Ising network of six spins with a mode that reaches three spins

With Pauli matrices X, Y, Z, and no cut-off on the quanta, whose energy is the unit,
H = h + a†a + gV(a + a†), g = 0.5,
h = 0.25(X₁ + X₂ + X₃ + X₄ + X₅ + X₆) + 0.25(Z₁Z₂ + Z₁Z₅ + Z₁Z₆ + Z₂Z₃ + Z₂Z₅ + Z₂Z₆ + Z₃Z₄ + Z₃Z₅ + Z₃Z₆ + Z₄Z₅ + Z₄Z₆),
V = Z₄ + Z₅ + Z₆.
Enclose the lowest energy E.

Bounds are rounded outwards (lower ones down, upper ones up). Gaps come from the printed numbers.

h has the lowest level −1.988. With |A|² = A†A, dropping |a + gV|² leaves h − 0.25V² ≥ −3.468, where
V² = 3 + 2(Z₄Z₅ + Z₄Z₆ + Z₅Z₆).
The bound ignores the commutators
C = [h, V] = −0.5i(Y₄ + Y₅ + Y₆),
D = [V, C] = −X₄ − X₅ − X₆,
C†C = 0.75 + 0.5(Y₄Y₅ + Y₄Y₆ + Y₅Y₆).

Eigenstates have ⟨[H, Va]⟩ = ⟨(C − V)a − gV²⟩ = 0. Adding cg times this and its adjoint turns the square into |a + g(1 − c)V − gcC|², and leaves h − g²[(1 + c²)V² − c(1 − c)D + c²C†C]. Its lowest level, a lower bound on E for any c, is at least −3.465 at c = 0.02, −3.464 at 0.03, −3.464 at 0.05, −3.474 at 0.1 and −3.496 at 0.15 (near the best of eleven values tried, 20 ms in all). For c = 0.05 the operator is
h − 0.250625V² + 0.011875D − 0.000625C†C = −0.75234375 + 0.25(X₁ + X₂ + X₃) + 0.238125(X₄ + X₅ + X₆) + 0.25(Z₁Z₂ + Z₁Z₅ + Z₁Z₆ + Z₂Z₃ + Z₂Z₅ + Z₂Z₆ + Z₃Z₄ + Z₃Z₅ + Z₃Z₆) − 0.0003125(Y₄Y₅ + Y₄Y₆ + Y₅Y₆) − 0.25125(Z₄Z₅ + Z₄Z₆) − 0.50125Z₅Z₆.

The adiabatic bound works with the coordinate q = (a + a†)/2 instead. The zero-point energy of an oscillator of frequency κ gives a†a ≥ (1 − κ²)q² − (1 − κ)/2, and what is left can be minimized at each q. The lowest level of h + qV is concave in q, so it lies above its chords, and its slope is at most 3 in size. At q = 0, ±0.25, …, ±1.75 it is at least −1.988, −2.271, −2.816, −3.494, −4.21, −4.94, −5.678, −6.419. With κ = 0.1 the worst piece is −1.25 − 2.952q + 0.99q² − 0.45, at q ≈ 1.491, so E ≥ −3.901. A finer and wider grid gives −3.900 at κ = 0.1, and a coherent state at q = 1.5 gives E ≤ −3.427.

Ritz gives −2.449 with 1 quantum, −2.874 with 2, −3.294 with 4 and −3.4330 with 8. From below, E ≥ x if every 64×64 pivot Fₙ = h + n − x − (n + 1)g²VFₙ₊₁⁻¹V is positive, where a completed square shows Fₙ ≥ n/2 for large n. With that and Ritz at 24 quanta, E is in [−3.4353787, −3.4353786] (0.1 s). Relative to the shift from h's level (≈ 1.45) the gaps are 2.2% (square), 2.0% (commutator) and 32% (adiabatic).

uncertified means | h | V² | D | C†C
lowest level at c = 0 | −1.34 | 8.52 | 0.84 | 0.65
at c = 0.05 | −1.32 | 8.57 | 0.80 | 0.65
Ritz state, with ⟨a†a⟩ ≈ 2.2 | −1.26 | 8.76 | 0.56 | 0.75

As g varies, with the lower bounds on the left:
g | square | commutator (c) | adiabatic (κ) | E | coherent state
0.125 | −2.021 | −2.018 (0.2) | −2.096 (0.85) | [−2.012, −2.011] | −1.987
0.25 | −2.157 | −2.145 (0.15) | −2.345 (0.5) | [−2.115, −2.114] | −2.031
0.375 | −2.589 | −2.581 (0.1) | −2.945 (0.2) | [−2.532, −2.531] | −2.496
0.5 | −3.468 | −3.464 (0.05) | −3.900 (0.1) | [−3.436, −3.435] | −3.427
0.75 | −6.221 | −6.219 (0.02) | −6.694 (0.05) | [−6.207, −6.206] | −6.203
1 | −10.140 | −10.139 (0.01) | −10.629 (0.05) | [−10.132, −10.131] | −10.131